Density-matrix bounds for PSeP as P1–Se–P2 bends, (4e, 4o)

The model geometry is linear, with these bond lengths in Å: each P–Se 2.03. From there the angle P1–Se–P2 is set to θ = 90°, 105°, 120°, 135°, 150°, 165° and 180°. At each point H is the Coulomb Hamiltonian of 4 electrons in the 4 natural orbitals of a ¹A₁ CASSCF/cc-pVDZ solution, with 30 inner orbitals (14 a₁, 2 a₂, 5 b₁, 9 b₂) kept full. This finite model is defined by its integrals in double precision, and its lower bounds say nothing about the continuum.

Orbitals at 165° (C2v labels; main atomic weights):
1 (a₂): nonbonding π; P 3p 98%
2 (b₂): nonbonding; P 3p 97%
3 (a₁): in-plane π*(P–Se); P 3p 77%, Se 4p 21%
4 (b₁): π*(P–Se); P 3p 75%, Se 4p 24%

E(θ) is H's lowest singlet eigenvalue, in millihartree (mEh) from −3081.135 hartree. The correlation energy will mean its depth below the restricted Hartree–Fock solution of H that is reached from Φ, the closed-shell determinant of these orbitals with most weight in that state. How do the lower bounds hold up along this path, and do MP2 or coupled cluster fall below them?

Energy bounds are rounded outwards (lower ones down, upper ones up), and MP2, CCSD and CCSD(T) energies towards E. The bounds' gaps, and the percentages that follow, come from the printed numbers.

⟨H⟩ is linear in the one- and two-electron density matrices (the moments), so its minimum under conditions that every state obeys is a lower bound, here certified in interval arithmetic. The minimizing moments are called the optimum. With annihilators a, occupations n = a†a and their total N, ⟨B†B⟩ ≥ 0 for any linear combination B of monomials aa (D), a†a† (Q) or a†a (G). For aaa (T1) or a†aa (T2), the three-electron terms cancel in ⟨B†B + BB†⟩ ≥ 0. The moments are spin-invariant, and obey the sum rules ⟨X(N − 4)⟩ = ⟨XS_z⟩ = 0 for X = 1 or a†a.

Full CI gives the trial state Ψ (¹A₁), which is numerically exact, so the gaps below are the lower bounds' own slack.
θ | natural occupations | weight of Φ | correlation energy | E ≤
90° | 1.74 1.65 0.34 0.26 | 0.73 | 103 | −114.633
105° | 1.63 1.51 0.50 0.36 | 0.62 | 127 | −104.274
120° | 1.61 1.00 1.00 0.39 | 0.38 | 171 | −96.299
135° | 1.69 1.50 0.50 0.31 | 0.64 | 125 | −96.672
150° | 1.75 1.69 0.31 0.25 | 0.75 | 107 | −97.996
165° | 1.78 1.76 0.24 0.22 | 0.79 | 97.4 | −97.610
180° | 1.79 1.79 0.21 0.21 | 0.81 | 94.3 | −97.114

Lower bounds, with each gap as a share of the correlation energy:
θ | DQ | DQG | DQG+T1 | DQG+T1+T2
90° | −376 (254%) | −119.29 (4.5%) | −116.402 (1.7%) | −115.622 (0.96%)
105° | −398 (231%) | −107.49 (2.5%) | −105.561 (1.0%) | −104.945 (0.53%)
120° | −402 (179%) | −99.02 (1.6%) | −96.354 (0.032%) | −96.305 (0.0035%)
135° | −392 (236%) | −100.54 (3.1%) | −98.262 (1.3%) | −97.594 (0.74%)
150° | −378 (262%) | −103.71 (5.3%) | −100.54 (2.4%) | −99.498 (1.4%)
165° | −365 (275%) | −103.07 (5.6%) | −100.44 (2.9%) | −99.220 (1.7%)
180° | −359 (278%) | −102.39 (5.6%) | −99.99 (3.0%) | −98.715 (1.7%)
mean seconds | 0.02 | 0.04 | 0.04 | 0.07

Next is the DQG optimum, uncertified. An eigenvalue is the least value of a condition's mean square over B with coefficients of norm 1 (– if above −10⁻⁵).
θ | DQG gap | largest difference from Ψ's occupations | T1 eigenvalue | T2 eigenvalue | gap closed by T1
90° | 4.657 | 0.040 | −0.026 | −0.040 | 62%
105° | 3.216 | 0.092 | −0.035 | −0.053 | 60%
120° | 2.721 | 0.018 | −0.038 | −0.063 | 98%
135° | 3.868 | 0.097 | −0.036 | −0.061 | 59%
150° | 5.714 | 0.0076 | −0.024 | −0.041 | 55%
165° | 5.46 | 0.014 | −0.017 | −0.030 | 48%
180° | 5.276 | 0.015 | −0.014 | −0.025 | 45%

At 120°, Ψ has the leading weights |2200⟩ 0.377, |2020⟩ 0.372, |1111⟩ 0.111 (digits are occupations of that point's natural orbitals, in order). The DQG optimum violates T1, for example on orbitals 1 [nonbonding π], 2 [mixed], 3 [nonbonding] and 4 [π*(P–Se)]. Take B₁ = a₂↑a₁↓a₁↑ and B₂ = a₄↑a₃↓a₁↑ (braces are anticommutators).
rounded mean of | Ψ | DQG
{B₁†, B₁} = n₁↑n₁↓n₂↑ + (1−n₁↑)(1−n₁↓)(1−n₂↑) = 1 − n₁↑ − n₁↓ − n₂↑ + n₁↑n₁↓ + n₁↑n₂↑ + n₁↓n₂↑ | 0.449 | 0.486
{B₂†, B₂} = n₁↑n₃↓n₄↑ + (1−n₁↑)(1−n₃↓)(1−n₄↑) | 0.074 | 0.021
{B₁†, B₂} = [n₁↑ + (1−n₁↑)]a†₁↓a†₂↑a₄↑a₃↓ = a†₁↓a†₂↑a₄↑a₃↓ | −0.170 | −0.143
In the last column the cross term's size exceeds the Cauchy–Schwarz limit √(0.486×0.021) = 0.101. For B = B₁ + 3B₂, ⟨B†B + BB†⟩ = 0.486 + 9×0.021 − 6×0.143 = −0.183, against 0.095 in Ψ. Alone, this 2×2 block gives E ≥ −98.124, closing 33% of the gap.

At 150°, where the DQG gap is largest in mEh, Ψ has the leading weights |2200⟩ 0.748, |2020⟩ 0.096, |0202⟩ 0.064. The DQG optimum violates T1, for example on orbitals 1 [nonbonding π], 2 [nonbonding], 3 [in-plane π*(P–Se)] and 4 [π*(P–Se)]. Take B₁ = a₄↑a₁↓a₁↑ and B₂ = a₃↓a₂↑a₁↑.
rounded mean of | Ψ | DQG
{B₁†, B₁} = n₁↑n₁↓n₄↑ + (1−n₁↑)(1−n₁↓)(1−n₄↑) = 1 − n₁↑ − n₁↓ − n₄↑ + n₁↑n₁↓ + n₁↑n₄↑ + n₁↓n₄↑ | 0.0025 | 0.0001
{B₂†, B₂} = n₁↑n₂↑n₃↓ + (1−n₁↑)(1−n₂↑)(1−n₃↓) | 0.0011 | −0.0015
{B₁†, B₂} = [n₁↑ + (1−n₁↑)]a†₁↓a†₄↑a₃↓a₂↑ = a†₁↓a†₄↑a₃↓a₂↑ | −0.0016 | −0.0148
The last column's −0.0015 for B₂ is already impossible, and the cross term makes it worse. For B = B₁ + B₂, ⟨B†B + BB†⟩ = 0.0001 − 0.0015 − 2×0.0148 = −0.0310, against 0.0004 in Ψ. Alone, this 2×2 block gives E ≥ −102.52, closing 21% of the gap.

At 165°, Ψ has the leading weights |2200⟩ 0.792, |2020⟩ 0.069, |0202⟩ 0.061. The DQG optimum violates T1, for example on orbitals 1 [nonbonding π], 2 [nonbonding], 3 [in-plane π*(P–Se)] and 4 [π*(P–Se)]. Take B₁ = a₄↑a₁↓a₁↑ and B₂ = a₃↓a₂↑a₁↑.
rounded mean of | Ψ | DQG
{B₁†, B₁} = n₁↑n₁↓n₄↑ + (1−n₁↑)(1−n₁↓)(1−n₄↑) = 1 − n₁↑ − n₁↓ − n₄↑ + n₁↑n₁↓ + n₁↑n₄↑ + n₁↓n₄↑ | 0.0022 | 0.0000
{B₂†, B₂} = n₁↑n₂↑n₃↓ + (1−n₁↑)(1−n₂↑)(1−n₃↓) | 0.0030 | −0.0003
{B₁†, B₂} = [n₁↑ + (1−n₁↑)]a†₁↓a†₄↑a₃↓a₂↑ = a†₁↓a†₄↑a₃↓a₂↑ | 0.0026 | 0.0106
The last column's −0.0003 for B₂ is already impossible, and the cross term makes it worse. For B = B₁ − B₂, ⟨B†B + BB†⟩ = 0.0000 − 0.0003 − 2×0.0106 = −0.0215, against 0.0000 in Ψ. Alone, this 2×2 block gives E ≥ −102.36, closing 13% of the gap.

MP2, CCSD (iterated from the CISD amplitudes) and CCSD(T) are floating-point values for the same H, on the restricted Hartree–Fock solution that Φ relaxes to. A value below a lower bound is marked with the first rung that shows it. Unmarked values lie above E.
θ | HOMO–LUMO gap (hartree) | MP2 | CCSD | CCSD(T)
90° | 0.25 | −95.9 | −111.2 | −111.2
105° | 0.22 | −83.9 | −102.2 | −102.2
120° | 0.16 | −58.1 | −103.3 < DQG | −103.3 < DQG
135° | 0.21 | −86.5 | −94.4 | −94.4
150° | 0.25 | −94.6 | −93.9 | −93.9
165° | 0.27 | −96.00 | −93.7 | −93.7
180° | 0.28 | −95.86 | −93.3 | −93.3
CCSD is below this H's exact energy at 120°, by at least −96.305 − (−103.3) = 6.995 mEh (4.1% of the correlation energy). CCSD(T) is below this H's exact energy at 120°, by at least −96.305 − (−103.3) = 6.995 mEh (4.1% of the correlation energy).

One point's lower bound and another's upper bound enclose E(180°) − E(90°), which the trial energies put at 17.519.
conditions | at least | at most | width over that
DQG | −102.39 − (−114.633) = 12.243 | −97.114 − (−119.29) = 22.176 | 57%
DQG+T1 | −99.99 − (−114.633) = 14.643 | −97.114 − (−116.402) = 19.288 | 27%
DQG+T1+T2 | −98.715 − (−114.633) = 15.918 | −97.114 − (−115.622) = 18.508 | 15%
DQG proves that 90° is the lowest of these points in this orbital space, whereas DQ cannot rule out 105°, 120°, 135°, 150°, 165° or 180°. That order need not hold for the real molecule.